Choosing moments to bound the energy of a C₁₂H₁₀ non-Kekulé diradical with one square and one hexagon in the Hubbard model

The molecule is C₁₂H₁₀, with the SMILES [CH2]C(=C)c1ccc2c(c1)C([CH2])=C2. Its 12 carbons, numbered in that order, have one π orbital each, and the 13 bonds are 1–2–3, 4–5–6–7–8–9, 10–11, 2–4, 4–9, 7–12, 8–10 and 10–12. The Hamiltonian is H = −t Σ hᵢⱼ + U Σ nᵢ↑nᵢ↓, where hᵢⱼ = Σσ (c†ᵢσ cⱼσ + h.c.) hops along a bond. Here t = 1 and U = 2, so energies are in units of t.

E₀ is the lowest energy of this finite lattice model with 12 π electrons. Which of 10 families of constraints raise a lower bound on it most?

Bounds are rounded outwards (lower ones down, upper ones up). Unless stated otherwise, gaps and percentages come from the printed numbers.

The Hückel levels are ±2.453, ±1.954, ±1.319, ±1, ±0.652 and 0 (twice), so 12 free electrons leave an open shell, with two in the two orbitals at 0, at a total of −14.76. With the interaction, the best determinant found, with Sᶻ = 1, gives E₀ ≤ −9.384, and a Lanczos vector of spin 1 over 853,776 determinants gives E₀ ≤ −10.032. Their difference, 0.648, serves as the correlation energy.

A ground state makes the matrix ⟨A†B⟩ positive semidefinite for A, B in any list of operators, and has ⟨A†(Σnᵢ − 12)⟩ = 0, so the least ⟨H⟩ under these conditions is a lower bound. The first list has 1, cᵢσ, nᵢ, nᵢ↑nᵢ↓, cᵢ↑cᵢ↓, the spins Sᵢ and their adjoints. Averaging over spin rotations, particle–hole conjugation and the symmetry (1↔3) leaves 265 unknown moments, and the bound is −14.756, which up to rounding is no better than dropping the interaction. No state has the optimal moments found. They make atom 2 empty, single and double with probabilities p₀ = 0.000, p₁ = 1.000 and p₂ = 0.000, for which Cauchy–Schwarz limits √(⟨h₁₂⟩² + ⟨h₂₃⟩² + ⟨h₂₄⟩²) to √(8p₁)(√p₀ + √p₂) = 0.00, yet they have √(1.303² + 1.303² + 0.744²) = 1.99.

At atom 2 the equations of motion are
  [c₂↑, H] = −c₁↑ − c₃↑ − c₄↑ + 2n₂↓c₂↑,
  [n₂↓c₂↑, H] = 2n₂↓c₂↑ − (n₂↓c₁↑ − S⁻₂c₁↓ + c†₁↓c₂↑c₂↓) − (n₂↓c₃↑ − S⁻₂c₃↓ + c†₃↓c₂↑c₂↓) − (n₂↓c₄↑ − S⁻₂c₄↓ + c†₄↓c₂↑c₂↓).
They suggest some of these 10 candidates, each taken together with adjoints, spin-rotated images and i ↔ j:
- Hubbard operators: nᵢ↓cᵢ↑ on the 12 atoms
- spin-flip hops: c†ᵢ↑cⱼ↓ on the 13 bonds
- singlet pairs: cᵢ↑cⱼ↓ − cᵢ↓cⱼ↑ on the 13 bonds
- spin-dressed electrons: Sᶻᵢcⱼ↑ + S⁻ᵢcⱼ↓ on the 13 bonds
- pair-dressed holes: c†ⱼ↓cᵢ↑cᵢ↓ on the 13 bonds
- spin twists: Sᵢ×Sⱼ on the 13 bonds
- assisted hops: Σσ (nᵢ,−σ − ½)c†ᵢσ cⱼσ on the 13 bonds
- distant charge dressings: nᵢcₖ↑ on the 17 pairs i, k two bonds apart
- distant pairs: cᵢσ cₖσ′ on the 17 pairs i, k two bonds apart
- three-site density matrices: ρ ⪰ 0 on the 19 connected triples

Each round tries every candidate left. The table gives the share of the remaining gap that it closes, and the best is kept. A row ends when its family is kept. Nothing tried in round 6 reaches 2%, so we stop there. Figures for sets whose bounds aren't printed use unrounded values.

candidate | round 1 | round 2 | round 3 | round 4 | round 5 | round 6
Hubbard operators | 85%
spin-flip hops | 1% | 0% | 4% | 0% | 0% | 0%
singlet pairs | 40% | 0% | 0% | 1% | 1% | 1%
spin-dressed electrons | 0% | 59%
pair-dressed holes | 45% | 8% | 2% | 13%
spin twists | 0% | 0% | 4% | 0% | 0% | 0%
assisted hops | 38% | 0% | 0% | 0.4% | <0.1% | 1%
distant charge dressings | 0% | 11% | 7% | 7% | 9%
distant pairs | 0% | 0% | 9% | 0% | 0% | 0%
three-site density matrices | 61% | 18% | 23%

round | added | moments | largest block | seconds for the kept set | E₀ ≥ | gap/correlation energy
1 | Hubbard operators | 346 | 22 | 0.1 | −10.742 | 110%
2 | spin-dressed electrons | 680 | 46 | 0.3 | −10.324 | 45%
3 | three-site density matrices | 1192 | 46 | 2.5 | −10.257 | 35%
4 | pair-dressed holes | 1634 | 70 | 3.5 | −10.228 | 30%
5 | distant charge dressings | 2593 | 101 | 9.2 | −10.211 | 28%

The spin-dressed electrons work together with the Hubbard operators: they raise the bound by under 0.001 in round 1, but by 0.418 in round 2. Once the Hubbard operators are in, the gain from three-site density matrices falls from 2.861 to 0.130. Leaving one family out of the final set multiplies its gap by 2.7 (Hubbard operators), 2.4 (spin-dressed electrons), 1.37 (three-site density matrices), 1.16 (pair-dressed holes) and 1.09 (distant charge dressings).

Here are some uncertified moments of the optima found, beside the symmetry-averaged trial state's. Spin correlations are left out where the energy needn't fix them yet.

moment | round 1 | round 2 | round 5 | trial state
⟨n₁↑n₁↓⟩ | 0.075 | 0.092 | 0.101 | 0.105
⟨n₂↑n₂↓⟩ | 0.174 | 0.175 | 0.181 | 0.185
⟨n₄↑n₄↓⟩ | 0.153 | 0.176 | 0.179 | 0.189
⟨n₅↑n₅↓⟩ | 0.147 | 0.161 | 0.167 | 0.179
⟨n₆↑n₆↓⟩ | 0.143 | 0.161 | 0.165 | 0.177
⟨h₁₂⟩ | 1.220 | 1.183 | 1.184 | 1.201
⟨h₂₄⟩ | 0.761 | 0.776 | 0.780 | 0.731
⟨h₄₅⟩ | 1.112 | 1.135 | 1.128 | 1.141
⟨h₄₉⟩ | 1.096 | 1.092 | 1.088 | 1.114
⟨h₅₆⟩ | 1.271 | 1.270 | 1.279 | 1.295
⟨S₁·S₂⟩ | – | −0.284 | −0.259 | −0.261
⟨S₂·S₄⟩ | – | −0.135 | −0.108 | −0.080
⟨S₄·S₅⟩ | – | −0.231 | −0.212 | −0.197
⟨S₄·S₉⟩ | – | −0.211 | −0.195 | −0.188

The mean occupations per one-electron orbital, each rounded on its own, are:

level | round 1 | round 2 | round 5 | trial state
−2.453 | 1.980 | 1.967 | 1.968 | 1.964
−1.954 | 1.969 | 1.956 | 1.958 | 1.954
−1.319 | 1.935 | 1.933 | 1.933 | 1.932
−1.000 | 1.894 | 1.907 | 1.908 | 1.915
−0.652 | 1.794 | 1.843 | 1.854 | 1.883
0.000 | 1.000 | 1.000 | 1.000 | 1.000
0.652 | 0.206 | 0.157 | 0.146 | 0.117
1.000 | 0.106 | 0.093 | 0.092 | 0.085
1.319 | 0.065 | 0.067 | 0.067 | 0.068
1.954 | 0.031 | 0.044 | 0.042 | 0.046
2.453 | 0.020 | 0.033 | 0.032 | 0.035

With the multipliers checked in interval arithmetic, the families kept give −10.211 ≤ E₀ ≤ −10.032. For other values of U, here is the bracket with the first list and Hubbard operators, and the share of it that one more family closes.

U | 1 | 4 | 8 | 16
E₀ ≤ | −12.179 | −6.953 | −4.006 | −2.100
E₀ ≥ | −12.515 | −8.215 | −5.393 | −3.064
spin-flip hops | 0% | 0% | 0% | 0%
singlet pairs | 0% | 0% | 0% | 0%
spin-dressed electrons | 61% | 55% | 55% | 57%
pair-dressed holes | 9% | 6% | 4% | 2%
spin twists | 0% | 0% | 0% | 0%
assisted hops | 0% | 0% | 0% | 0%
distant charge dressings | 19% | 5% | 2% | 0.3%
distant pairs | 0% | 0% | 0% | 0%
three-site density matrices | 22% | 19% | 25% | 31%